Testing nine moments of four fermion modes

The c are fermion operators, and n = c†c. Does any state have these means?
  (a) ⟨n₁⟩ = 0.32, ⟨n₂⟩ = 0.48, ⟨n₄⟩ = 0.78, ⟨n₁n₃⟩ = 0.2, ⟨n₂n₃⟩ = 0.16, ⟨n₂n₄⟩ = 0.06, ⟨c†₁c₂⟩ = −0.16, ⟨n₃c†₁c₂⟩ = 0, ⟨c†₁c†₂c₄c₃⟩ = 0.24
  (b) ⟨n₁⟩ = 0.5, ⟨n₂⟩ = 0.4, ⟨n₄⟩ = 0.9, ⟨n₁n₃⟩ = 0.1, ⟨n₂n₃⟩ = 0, ⟨n₂n₄⟩ = 0.4, ⟨c†₁c₂⟩ = −0.4, ⟨n₃c†₁c₂⟩ = 0, ⟨c†₁c†₂c₄c₃⟩ = 0
  (c) ⟨n₁⟩ = 0.4, ⟨n₂⟩ = 0.2, ⟨n₄⟩ = 0.8, ⟨n₁n₃⟩ = 0.2, ⟨n₂n₃⟩ = 0.15, ⟨n₂n₄⟩ = 0, ⟨c†₁c₂⟩ = 0, ⟨n₃c†₁c₂⟩ = −0.1, ⟨c†₁c†₂c₄c₃⟩ = −0.25
  (d) ⟨n₁⟩ = 0.5, ⟨n₂⟩ = 0.65, ⟨n₄⟩ = 0.35, ⟨n₁n₃⟩ = 0.05, ⟨n₂n₃⟩ = 0.55, ⟨n₂n₄⟩ = 0.25, ⟨c†₁c₂⟩ = 0.45, ⟨n₃c†₁c₂⟩ = 0.25, ⟨c†₁c†₂c₄c₃⟩ = −0.2

(a) For A = x₁·c†₂c₄ + x₂·c†₃c₁ + x₃·c†₃c₂ with real x, every state has ⟨A†A⟩ = xᵀMx ≥ 0 (the G condition). Here Mᵢⱼ is the real part of ⟨Oᵢ†Oⱼ⟩, for the operators O in A. The given means are real, so the adjoint of each operator has the same mean:
  M₁₁ = ⟨n₄⟩ − ⟨n₂n₄⟩; M₁₂ = ⟨c†₁c†₂c₄c₃⟩; M₁₃ = 0
  M₂₂ = ⟨n₁⟩ − ⟨n₁n₃⟩; M₂₃ = ⟨c†₁c₂⟩ − ⟨n₃c†₁c₂⟩
  M₃₃ = ⟨n₂⟩ − ⟨n₂n₃⟩
With the given numbers, M = [[0.72, 0.24, 0], [0.24, 0.12, −0.16], [0, −0.16, 0.32]]. No principal 2 × 2 minor is negative. Completing squares,
  25xᵀMx = 2(−x₂ + 2x₃)² + (6x₁ + x₂)² − 18x₁².

The squared forms are independent, so a negative coefficient makes xᵀMx negative for some x, and no state has these means. For example, A = c†₂c₄ − 2c†₃c₁ − c†₃c₂ demands 4⟨n₁⟩ + ⟨n₂⟩ + ⟨n₄⟩ + 4⟨c†₁c₂⟩ − 4⟨n₁n₃⟩ − ⟨n₂n₃⟩ − ⟨n₂n₄⟩ − 4⟨n₃c†₁c₂⟩ − 4⟨c†₁c†₂c₄c₃⟩ ≥ 0, but 4·0.32 + 0.48 + 0.78 + 4·(−0.16) − 4·0.2 − 0.16 − 0.06 − 4·0.24 = −0.08.

(b) With the given numbers, M = [[0.5, 0, 0], [0, 0.4, −0.4], [0, −0.4, 0.4]]. Completing squares,
  10xᵀMx = 5x₁² + 4(x₂ − x₃)².

No square has a negative coefficient, which proves nothing by itself. But the means are those of |1010⟩ − 2|1001⟩ + 2|0101⟩ + |0011⟩ (created in the order of the modes), of squared norm 10.

(c) With the given numbers, M = [[0.8, −0.25, 0], [−0.25, 0.2, 0.1], [0, 0.1, 0.05]]. Completing squares,
  20xᵀMx = (2x₂ + x₃)² + (1/16)(16x₁ − 5x₂)² − (25/16)x₂².

No state has these means: A = c†₂c₄ + 2c†₃c₁ − 3c†₃c₂ demands 4⟨n₁⟩ + 9⟨n₂⟩ + ⟨n₄⟩ − 12⟨c†₁c₂⟩ − 4⟨n₁n₃⟩ − 9⟨n₂n₃⟩ − ⟨n₂n₄⟩ + 12⟨n₃c†₁c₂⟩ + 4⟨c†₁c†₂c₄c₃⟩ ≥ 0, but 4·0.4 + 9·0.2 + 0.8 − 4·0.2 − 9·0.15 + 12·(−0.1) + 4·(−0.25) = −0.15.

(d) With the given numbers, M = [[0.1, −0.2, 0], [−0.2, 0.45, 0.2], [0, 0.2, 0.1]]. Completing squares,
  20xᵀMx = 2(x₁ − 2x₂)² + (x₂ + 4x₃)² − 14x₃².

No state has these means: A = c†₂c₄ + c†₃c₁ − c†₃c₂ demands ⟨n₁⟩ + ⟨n₂⟩ + ⟨n₄⟩ − 2⟨c†₁c₂⟩ − ⟨n₁n₃⟩ − ⟨n₂n₃⟩ − ⟨n₂n₄⟩ + 2⟨n₃c†₁c₂⟩ + 2⟨c†₁c†₂c₄c₃⟩ ≥ 0, but 0.5 + 0.65 + 0.35 − 2·0.45 − 0.05 − 0.55 − 0.25 + 2·0.25 + 2·(−0.2) = −0.15.